When does a Dirac level dive? Critical couplings of the softened Coulomb field 1/√(r² + r)

In the continuum in three dimensions (ħ = c = 1, unit mass), the radial Dirac equations are G′ + κG/r = (1 + E − V)F and F′ − κF/r = (1 − E + V)G. Here V = −ζf, with f = 1/√(r² + r). For κ = −1, 1 and −2, bound the ζ at which the lowest level reaches the lower continuum, E = −1. Errors are relative to that ζ.

Bounds are rounded outwards (lower ones down, upper ones up). Errors come from the printed numbers.

At E = −1, eliminating F leaves the form ∫[(G′ + κG/r)²/(ζf) + (2 − ζf)G²] dr, which is positive until the level dives. Completing the square with any y(r) gives ζ ≥ inf L, where L = (2 + y′ − 2κy/r)/((1 + y²)f). Setting the form to zero for a trial G, with averages in G², gives ζ ≤ (1 + √(1 + PK))/P, with P = ⟨f⟩ and K = ⟨(G′/G + κ/r)²/f⟩. From a simple start, and with coefficients from convex optimization, each step adds the term that does best and can be rounded and proved in interval arithmetic, with near ties going to the shorter formula. A few of the others, picked by rank, are compared with it, using unrounded and uncertified optima. The tables give L at a few radii, the lower bound's error, and the time to round and prove it. Errors are measured from the middle of a validated node count's interval.

Take κ = −1.
1. With y = 0.7, L = (2 + 1.4/r)/(1.49f) ≥ 2.76, tightest at r ≈ 0.39.
2. Adding ln(1 + 5r) removes 94% of the error. That gain would be 99% as large with r/(1 + r) and 64% with r/(0.2 + r). With y = 0.19 + 0.426 ln(1 + 5r), y′ + 2y/r = 0.38/r + 0.852 ln(1 + 5r)/r + 2.13/(1 + 5r) and L ≥ 3.126, tightest at r ≈ 0.11 and 0.59.
3. Adding √r removes 76% of the error. That gain would be 96% as large with r/√(0.25 + r²) and 16% with r/√(0.0025 + r²). With y = 0.1 + 0.11 ln(1 + 5r) + 0.701√r, y′ + 2y/r = 0.2/r + 0.22 ln(1 + 5r)/r + 0.55/(1 + 5r) + 1.7525/√r and L ≥ 3.1436, tightest at r ≈ 0.20.
4. Adding 1/(0.05 + r) removes 96% of the error. That gain would be 85% as large with ln(1 + 20r) and 37% with r/(1 + r²). With y = 0.1065 + 0.066 ln(1 + 5r) + 0.776√r − 0.003764/(0.05 + r), y′ + 2y/r = 0.213/r + 0.132 ln(1 + 5r)/r + 0.33/(1 + 5r) + 1.94/√r − 0.15056(1 + 10r)/(r(1 + 20r)²) and L ≥ 3.14897, tightest at r ≈ 0.23 and 0.91.
A node count gives 3.149203 < ζ < 3.149204.
step | L(0.05) | L(0.19) | L(0.44) | L(0.9) | L(2) | error | time
1 | 4.61 | 2.99 | 2.77 | 3.12 | 4.44 | 12% | 7 ms
2 | 3.201 | 3.139 | 3.131 | 3.145 | 3.380 | 0.74% | 40 ms
3 | 3.2400 | 3.1437 | 3.1460 | 3.1443 | 3.1547 | 0.18% | 60 ms
4 | 3.15072 | 3.14905 | 3.14912 | 3.14897 | 3.14986 | 0.0074% | 0.2 s
G = r e^(−2.6r) has P ≈ 1.26312 and K = ⟨2.6²/f⟩ ≈ 6.33719, so ζ ≤ 3.168 (0.60%). G = r^(3/2) e^(−5.2√r) has P ≈ 1.23144 and K = ⟨(0.5/r − 2.6/√r)²/f⟩ ≈ 5.94473, so ζ ≤ 3.1545 (0.17%).

Take κ = 1.
1. With y = −0.7, L = (2 + 1.4/r)/(1.49f) ≥ 2.76, tightest at r ≈ 0.39.
2. Adding 1/(0.2 + r) removes 88% of the error. That gain would be 97% as large with ln(1 + 20r). With y = 0.4 − 0.627/(0.2 + r), y′ − 2y/r = −0.8/r + 3.135(2 + 15r)/(r(1 + 5r)²) and L ≥ 3.63, tightest at r ≈ 0.15 and 0.68.
3. Adding r e^(−2r) removes 55% of the error. That gain would be 78% as large with √r. With y = 0.68 − 0.66/(0.2 + r) − 1.02r e^(−2r), y′ − 2y/r = −1.36/r + 3.3(2 + 15r)/(r(1 + 5r)²) + 1.02(1 + 2r)e^(−2r) and L ≥ 3.693, tightest at r ≈ 0.20 and 0.96.
A node count gives 3.74508 < ζ < 3.74509.
step | L(0.04) | L(0.17) | L(0.4) | L(0.84) | L(2) | error | time
1 | 5.06 | 3.06 | 2.76 | 3.06 | 4.44 | 26% | 7 ms
2 | 4.27 | 3.63 | 3.68 | 3.66 | 4.87 | 3.1% | 30 ms
3 | 4.421 | 3.698 | 3.708 | 3.696 | 4.055 | 1.4% | 90 ms
G = r² e^(−3.6r) has P ≈ 1.03192 and K = ⟨(3/r − 3.6)²/f⟩ ≈ 7.51084, so ζ ≤ 3.836 (2.4%). G = r² e^(−5.8√r) has P ≈ 1.02089 and K = ⟨(3/r − 2.9/√r)²/f⟩ ≈ 6.86063, so ζ ≤ 3.7508 (0.15%).

Take κ = −2.
1. With y = 0.7, L = (2 + 2.8/r)/(1.49f) ≥ 4.38, tightest at r ≈ 0.62.
2. Adding ln(1 + 2r) removes 97% of the error. That gain would be 98% as large with r/(2 + r). With y = 0.25 + 0.5615 ln(1 + 2r), y′ + 4y/r = 1/r + 1.123(2 ln(1 + 2r)/r + 1/(1 + 2r)) and L ≥ 4.7169, tightest at r ≈ 0.37 and 1.0.
3. Adding e^(−10r) removes 56% of the error. That gain would be 95% as large with r/(4 + r²). With y = 0.244 + 0.5651 ln(1 + 2r) − 0.114e^(−10r), y′ + 4y/r = 0.976/r + 1.1302(2 ln(1 + 2r)/r + 1/(1 + 2r)) + 0.228(5 − 2/r)e^(−10r) and L ≥ 4.7218, tightest at r ≈ 0.36 and 1.0.
A node count gives 4.725584 < ζ < 4.725585.
step | L(0.2) | L(0.37) | L(0.68) | L(1.2) | L(2) | error | time
1 | 5.26 | 4.57 | 4.39 | 4.73 | 5.59 | 7.3% | 6 ms
2 | 4.7569 | 4.7169 | 4.7196 | 4.7182 | 4.7623 | 0.18% | 40 ms
3 | 4.7250 | 4.7218 | 4.7238 | 4.7229 | 4.7644 | 0.080% | 90 ms
G = r² e^(−3.1r) has P ≈ 0.931264 and K = ⟨3.1²/f⟩ ≈ 11.5075, so ζ ≤ 4.750 (0.52%). G = r³ e^(−7.8√r) has P ≈ 0.9249546 and K = ⟨(1/r − 3.9/√r)²/f⟩ ≈ 11.20995, so ζ ≤ 4.72645 (0.018%).

The local and trial bounds alone prove that κ = −1 dives before κ = 1, and prove that κ = 1 dives before κ = −2.